Ising network of five spins with a staggered mode

With Pauli matrices X, Y, Z, and no cut-off on the quanta, whose energy is the unit,
H = h + a†a + gV(a + a†), g = 0.2,
h = 0.5(Z₁ + Z₂ + Z₃ + Z₄ + Z₅) + 0.25(Z₁Z₂ + Z₁Z₄ + Z₂Z₃ + Z₂Z₄ + Z₂Z₅ + Z₃Z₄ + Z₄Z₅),
V = X₁ − X₂ + X₃ − X₄ + X₅.
Enclose the lowest energy E.

Bounds, which may include a small safety margin, are rounded outwards (lower ones down, upper ones up). Gaps come from the printed numbers.

h has the lowest level −1.750. With |A|² = A†A, dropping |a + gV|² leaves h − 0.04V² ≥ −2.117, where
V² = 5 − 2(X₁X₂ − X₁X₃ + X₁X₄ − X₁X₅ + X₂X₃ − X₂X₄ + X₂X₅ + X₃X₄ − X₃X₅ + X₄X₅).
The bound ignores the commutators
C = [h, V] = i(Y₁ − Y₂ + Y₃ − Y₄ + Y₅) + 0.5i(Y₁Z₂ − Z₁Y₂ + Y₁Z₄ − Z₁Y₄ − Y₂Z₃ + Z₂Y₃ − Y₂Z₄ − Z₂Y₄ − Y₂Z₅ + Z₂Y₅ + Y₃Z₄ − Z₃Y₄ − Y₄Z₅ + Z₄Y₅),
D = [V, C] = −2(Z₁ + Z₂ + Z₃ + Z₄ + Z₅) − 2(Y₁Y₂ + Z₁Z₂ + Y₁Y₄ + Z₁Z₄ + Y₂Y₃ + Z₂Z₃ − Y₂Y₄ + Z₂Z₄ + Y₂Y₅ + Z₂Z₅ + Y₃Y₄ + Z₃Z₄ + Y₄Y₅ + Z₄Z₅),
C†C = 8.5 + 2(Z₁ + Z₃ + Z₅) + 4(Z₂ + Z₄) − 0.5(X₁X₂ − Z₁Z₂ + X₁X₄ − Z₁Z₄ + X₂X₃ − Z₂Z₃ − X₂X₄ + X₂X₅ − Z₂Z₅ + X₃X₄ − Z₃Z₄ + X₄X₅ − Z₄Z₅) − 2.5(Y₁Y₂ + Y₁Y₄ + Y₂Y₃ + Y₂Y₅ + Y₃Y₄ + Y₄Y₅) + 3(Y₁Y₃ + Y₁Y₅ + Y₃Y₅) + Z₁Z₃ + Z₁Z₅ + Z₃Z₅ + 3.5Y₂Y₄ + 1.5Z₂Z₄ − Y₁Y₂Z₃ − Z₁Y₂Y₃ − Y₁Y₂Z₅ − Z₁Y₂Y₅ − Y₁Z₃Y₄ − Z₁Y₃Y₄ − Y₁Y₄Z₅ − Z₁Y₄Y₅ − Y₂Y₃Z₅ − Y₂Z₃Y₅ − Y₃Y₄Z₅ − Z₃Y₄Y₅ + 2(Y₁Z₂Y₃ − Y₁Y₂Z₄ − Y₁Z₂Y₄ + Z₁Y₂Y₄ + Y₁Z₂Y₅ + Y₁Y₃Z₄ + Y₁Z₄Y₅ − Y₂Y₃Z₄ + Y₂Z₃Y₄ − Z₂Y₃Y₄ + Z₂Y₃Y₅ + Y₂Y₄Z₅ − Y₂Z₄Y₅ − Z₂Y₄Y₅ + Y₃Z₄Y₅) − 0.5(Y₁Y₂Z₃Z₄ + Y₁Z₂Z₃Y₄ + Z₁Y₂Y₃Z₄ + Z₁Z₂Y₃Y₄ + Y₁Y₂Z₄Z₅ + Y₁Z₂Y₄Z₅ + Z₁Y₂Z₄Y₅ + Z₁Z₂Y₄Y₅ + Y₂Y₃Z₄Z₅ + Y₂Z₃Z₄Y₅ + Z₂Y₃Y₄Z₅ + Z₂Z₃Y₄Y₅) + Y₁Z₂Y₃Z₄ + Z₁Y₂Z₃Y₄ + Y₁Z₂Z₄Y₅ + Z₁Y₂Y₄Z₅ + Y₂Z₃Y₄Z₅ + Z₂Y₃Z₄Y₅.

Eigenstates have ⟨[H, Va]⟩ = ⟨(C − V)a − gV²⟩ = 0. Adding cg times this and its adjoint turns the square into |a + g(1 − c)V − gcC|², and leaves h − g²[(1 + c²)V² − c(1 − c)D + c²C†C]. Its lowest level, a lower bound on E for any c, is at least −2.088 at c = 0.1, −2.081 at 0.15, −2.080 at 0.2, −2.085 at 0.25 and −2.095 at 0.3 (near the best of eleven values tried, 20 ms in all). For c = 0.2 the operator is
h − 0.0416V² + 0.0064D − 0.0016C†C.

The adiabatic bound works with the coordinate q = (a + a†)/2 instead. The zero-point energy of an oscillator of frequency κ gives a†a ≥ (1 − κ²)q² − (1 − κ)/2, and what is left can be minimized at each q. The lowest level of h + 0.4qV is concave in q, so it lies above its chords, and its slope is at most 2 in size. At q = 0, ±0.2, …, ±1.2 it is at least −1.751, −1.884, −2.059, −2.274, −2.529, −2.818, −3.133. With κ = 0.4 the worst piece is −1.373 − 1.445q + 0.84q² − 0.3, at q ≈ 0.860, so E ≥ −2.295. A finer and wider grid gives −2.292 at κ = 0.4, and a coherent state at q = 0.6 gives E ≤ −1.913.

Ritz gives −1.929 with 1 quantum, −1.987 with 2, −2.0097 with 4 and −2.0108774 with 8. From below, E ≥ x if every 32×32 pivot Fₙ = h + n − x − (n + 1)g²VFₙ₊₁⁻¹V is positive, where a completed square shows Fₙ ≥ n/2 for large n. With that and Ritz at 17 quanta, E is in [−2.0108778, −2.0108777] (60 ms). Relative to the shift from h's level (≈ 0.261) the gaps are 41% (square), 26% (commutator) and 108% (adiabatic).

uncertified means | h | V² | D | C†C
lowest level at c = 0 | −1.64 | 11.87 | 10.08 | 4.31
at c = 0.2 | −1.62 | 12.35 | 9.74 | 4.44
Ritz state, with ⟨a†a⟩ ≈ 0.33 | −1.57 | 11.99 | 9.49 | 6.27

As g varies, with the lower bounds on the left:
g | square | commutator (c) | adiabatic (κ) | E | coherent state
0.05 | −1.768 | −1.765 (0.25) | −1.832 (0.92) | [−1.762, −1.761] | −1.755
0.1 | −1.825 | −1.814 (0.2) | −1.937 (0.8) | [−1.799, −1.798] | −1.772
0.15 | −1.933 | −1.908 (0.2) | −2.078 (0.6) | [−1.872, −1.871] | −1.813
0.2 | −2.117 | −2.080 (0.2) | −2.292 (0.4) | [−2.011, −2.010] | −1.913
0.3 | −2.907 | −2.875 (0.1) | −3.226 (0.15) | [−2.790, −2.789] | −2.756
0.4 | −4.413 | −4.393 (0.05) | −4.820 (0.05) | [−4.347, −4.346] | −4.333